Bottom of the lowest band, from local energies, in a body-centred tetragonal lattice with space group I4/mmm

A particle in the infinite continuum has H = −∇² + V, where

V = −3 C₁
C₁ = cos x cos z + cos y cos z

The coordinates are the phases bᵢ·r of the conventional cell's reciprocal basis, so ∇² = ∂x² + ∂y² + 0.75∂z², with energies in units of ħ²b₁²/2m. Reciprocal vectors G = (h, j, l) have integer entries with h + j + l even, and |G|² = h² + j² + 0.75l². Bound the least energy E₀, which is measured from V's mean.

Bounds are rounded outwards (lower ones down, upper ones up). Percentages come from the printed numbers.

Term by term, V ≥ v = −(3×2) = −6. To improve on E₀ ≥ −6, write H = (∇ + ∇S)†·(∇ + ∇S) + ε, with S real and periodic. Here ε = V + ∇²S − |∇S|² is the local energy of exp(−S). The first term is nonnegative and annihilates exp(−S), so min ε ≤ E₀ ≤ max ε (Barta).

Build S from C₁. Each symmetrized wave C below has −∇²C = tC, so its coefficient in ∇Cᵢ·∇Cⱼ is that in CᵢCⱼ times (tᵢ + tⱼ − t)/2.

wave | t | size at most
C₁ | 1.75 | 2
C₂ = cos x cos y | 2 | 1
C₃ = cos 2z | 3 | 1
C₄ = cos 2x + cos 2y | 4 | 2
C₅ = cos x cos y cos 2z | 5 | 1
C₆ = cos 2x cos 2z + cos 2y cos 2z | 7 | 2

C₁² = 1/2 + C₂ + (1/2) C₃ + (1/4) C₄ + C₅ + (1/4) C₆, so |∇C₁|² = 7/8 + (3/4) C₂ + (1/8) C₃ − (1/16) C₄ − (3/4) C₅ − (7/16) C₆

For S = s₁C₁, ε has mean −0.875 s₁², and its terms include C₁ times −3 − 1.75 s₁.

The coefficient −12/7 would make ∇²S cancel V. Tuned for a term-by-term estimate, S = −0.5 C₁ gives
ε = −0.21875 − 2.125 C₁ − 0.1875 C₂ − 0.03125 C₃ + 0.015625 C₄ + 0.1875 C₅ + 0.109375 C₆.
The waves add up to at most 4.907 in size, so E₀ ≥ −5.13.

Tuned for the true minimum, S = −0.84 C₁ gives
ε = −0.6174 − 1.53 C₁ − 0.5292 C₂ − 0.0882 C₃ + 0.0441 C₄ + 0.5292 C₅ + 0.3087 C₆.
At (0, 0, 0), ε ≈ −3.06, and subdivision proves −3.23 ≤ ε ≤ 3.1 everywhere.

Since min ε is concave in S, it can be maximized numerically, and then proved by subdivision. The listed waves join S in order of their terms' sizes in the last ε above. The shortfall is measured from the upper end of −2.4223 ≤ E₀ ≤ −2.4222, which Ritz's method and a Schur complement give in 864 fully symmetric functions (the ground state is positive, so it has that symmetry).

waves in S | rounded coefficient of C₁ | E₀ ≥ | relative shortfall | time
C₁ | −0.85 | −3.23 | 33% | 50 ms
+ C₂, C₆ | −1.1 | −2.66 | 9.8% | 0.6 s
+ C₃, C₄, C₅ | −1.1 | −2.62 | 8.2% | 2.4 s
+ 6 more from the previous row's ε | −1.3 | −2.489 | 2.8% | 0.7 s
+ 12 more from the previous row's ε | −1.4 | −2.451 | 1.2% | 1.1 s

Second-order perturbation theory gives −3²×(1/2)/1.75 ≈ −2.5714, which is provably too low, by about 6.2% of |E₀|.

Scale V by λ, and compare the first row's bound and relative shortfall with those of the Schur complement on the 2 functions of least t, which lowers λV among the rest to a floor proved afresh for each λ. Barta's bounds use the unrounded coefficients.

λ | E₀ at most | floor of λV | rounded coefficient in S | Barta | Schur
0.25 | −0.166 | −1.5 | −0.34 | −0.417 (151%) | −0.202 (22%)
1 | −2.4222 | −6 | −0.85 | −3.23 (33%) | −5.14 (112%)
4 | −16.4 | −24 | −1.9 | −17.8 (8.5%) | −27.5 (68%)
16 | −80.5 | −96 | −3.8 | −82.8 (2.9%) | −117.8 (46%)

Barta's bound is the higher only at λ = 1, 4 and 16.